Ground-state bootstrap of two coupled Kerr oscillators and one linear mode

Bosonic modes a, b and c have, with no cut-off on the number of quanta,
  H = a†²a² − 2a†a + b†²b² − 2b†b + 2c†c + (a†b + b†a) + (a†c + c†a).
Bound its lowest eigenvalue E₀ on both sides.

Bounds, including derived ones, are rounded outwards (lower ones down, upper ones up). Widths and growth factors come from the printed numbers.

H conserves a†a + b†b + c†c. Means are taken in a ground state, averaged over all phase rotations that fix H and complex conjugation, so they are real. The equations of motion are
  [a, H] = 2a†a² − 2a + b + c
  [b, H] = 2b†b² + a − 2b
  [c, H] = a + 2c
Stationarity, ⟨[O, H]⟩ = 0, gives
  O = a†b: −2⟨a†b†a²⟩ + 2⟨b†²ab⟩ + ⟨a†a⟩ − ⟨b†b⟩ − ⟨c†b⟩ = 0
  O = c†a: 2⟨a†c†a²⟩ − ⟨a†a⟩ − 4⟨c†a⟩ + ⟨c†b⟩ + ⟨c†c⟩ = 0
No operator lowers the ground energy, so ⟨O†[H, O]⟩ ≥ 0:
  O = a: −2⟨a†²a²⟩ + 2⟨a†a⟩ − ⟨b†a⟩ − ⟨c†a⟩ ≥ 0
  O = a†: 2⟨a†²a²⟩ + 2⟨a†a⟩ + ⟨b†a⟩ + ⟨c†a⟩ − 2 ≥ 0
  O = b: −2⟨b†²b²⟩ − ⟨b†a⟩ + 2⟨b†b⟩ ≥ 0
  O = b†: 2⟨b†²b²⟩ + ⟨b†a⟩ + 2⟨b†b⟩ − 2 ≥ 0
  O = a†a: −⟨b†a⟩ − ⟨c†a⟩ ≥ 0
  O = a†b: 2⟨a†²b†a²b⟩ − 2⟨a†b†²ab²⟩ − ⟨a†b†a²⟩ + 4⟨a†b†ab⟩ + ⟨b†²ab⟩ + ⟨b†c†ab⟩ − 2⟨b†²b²⟩ − ⟨b†a⟩ ≥ 0

For a short certificate, H equals −7.9 + Σ v†Gv, where the positive pivots of G's Gaussian elimination show that it is a sum of squares:
  v = (b†b, b†a, a†b, a†a, 1), G = [0.894, 0.17, −0.313, −0.2175, −1.5095; 0.17, 0.115, −0.0894, −0.305, 0.372; −0.313, −0.0894, 0.125, 0.181, 0.277; −0.2175, −0.305, 0.181, 0.919, −1.7675; −1.5095, 0.372, 0.277, −1.7675, 7.9], pivots ≈ 0.89, 0.083, 0.0046, 0.0055, 0.054
    v†Gv = 0.919a†²a² − 0.124(a†²ab + a†b†a²) − 0.0894(a†²b² + b†²a²) − 0.195a†b†ab − 0.143(a†b†b² + b†²ab) + 0.894b†²b² − 2.501a†a + (a†b + b†a) − 2b†b + 7.9
  v = (c, a), G = [2, 1; 1, 0.501], pivots ≈ 2.0, 0.0010
    v†Gv = 0.501a†a + (a†c + c†a) + 2c†c
  v = (b², ab, a²), G = [0.106, 0.143, 0.0894; 0.143, 0.195, 0.124; 0.0894, 0.124, 0.081], pivots ≈ 0.11, 0.0021, 7.4×10⁻⁵
    v†Gv = 0.081a†²a² + 0.124(a†²ab + a†b†a²) + 0.0894(a†²b² + b†²a²) + 0.195a†b†ab + 0.143(a†b†b² + b†²ab) + 0.106b†²b²
So E₀ ≥ −7.9.

By themselves, squares O†O with O above weight 2 add nothing, since their leading terms can't cancel. They count in the rows that impose both ⟨O†O⟩ ≥ 0 and ⟨O†[H, O]⟩ ≥ 0. The weights are 1 for a and b and 2 for c. The table has the least and greatest ⟨H⟩ that the constraints allow, for all O up to a weight, from exactly checked semidefinite duals. The width between them is relative to 2.22, the best upper bound's gain over the best coherent state, whose energy is about −5.305.

constraints | free moments | lower | upper | width | seconds
squares only | 12 | −7.83 | none | — | 0.03
both, weight 2 | 18 | −7.83 | −2.09 | 2.6 | 0.07
both, weight 3 | 45 | −7.608 | −6.43 | 0.53 | 0.4
both, weight 4 | 88 | −7.555 | −7.39 | 0.074 | 1
both, weight 5 | 153 | −7.52057102 | −7.52057101 | 4.5×10⁻⁹ | 14

A trial state with 18 oscillator states a mode gives E₀ ≤ −7.52057101. With constraints left out at weight 4, each bound's distance from the opposite end of the best interval, [−7.52057102, −7.52057101], grows by the factor in brackets:

restriction | lower | upper
O above weight 2 only annihilates | −7.83 (×9.0) | −2.09 (×42)
O above weight 2 has at most one creation operator | −7.560 (×1.1) | −2.96 (×35)
no O above weight 2 mixes modes | −7.76 (×7.0) | −4.68 (×22)
⟨O†O⟩ only to weight 3 | −7.565 (×1.3) | −7.24 (×2.1)

With ⟨H⟩ at most the trial state's energy, the constraints bound other means, beside uncertified values.

mean of | certified at weight 4 | an optimum with squares only
a†a | [1.93, 2.21] | 2.13
b†b | [1.79, 2.02] | 1.91
c†c | [0.27, 0.48] | 0.53
a†²a² | [2.34, 3.27] | 2.80
a†b + b†a | [−3.85, −3.38] | −3.64
a†b†ab | [3.09, 4.08] | 3.69

The best coherent state, rounded to a = −1.3, b = 1.2 and c = 0.7, gives E₀ ≤ −5.290. On the Fock states |1, 2, 1⟩, |1, 3, 0⟩, |2, 1, 1⟩, |2, 2, 0⟩, |3, 1, 0⟩,
  H = [−2, 0, 2, √2, 0; 0, −2, 0, √6, 0; 2, 0, −2, 0, √3; √2, √6, 0, −4, √6; 0, 0, √3, √6, −2],
and the vector (−0.41, −0.47, 0.36, 1, −0.59) gives E₀ ≤ −7.18. The ratio ⟨a†²a²⟩/⟨a†a⟩² is in [0.47, 0.88], so the number distribution is narrower than Poisson's.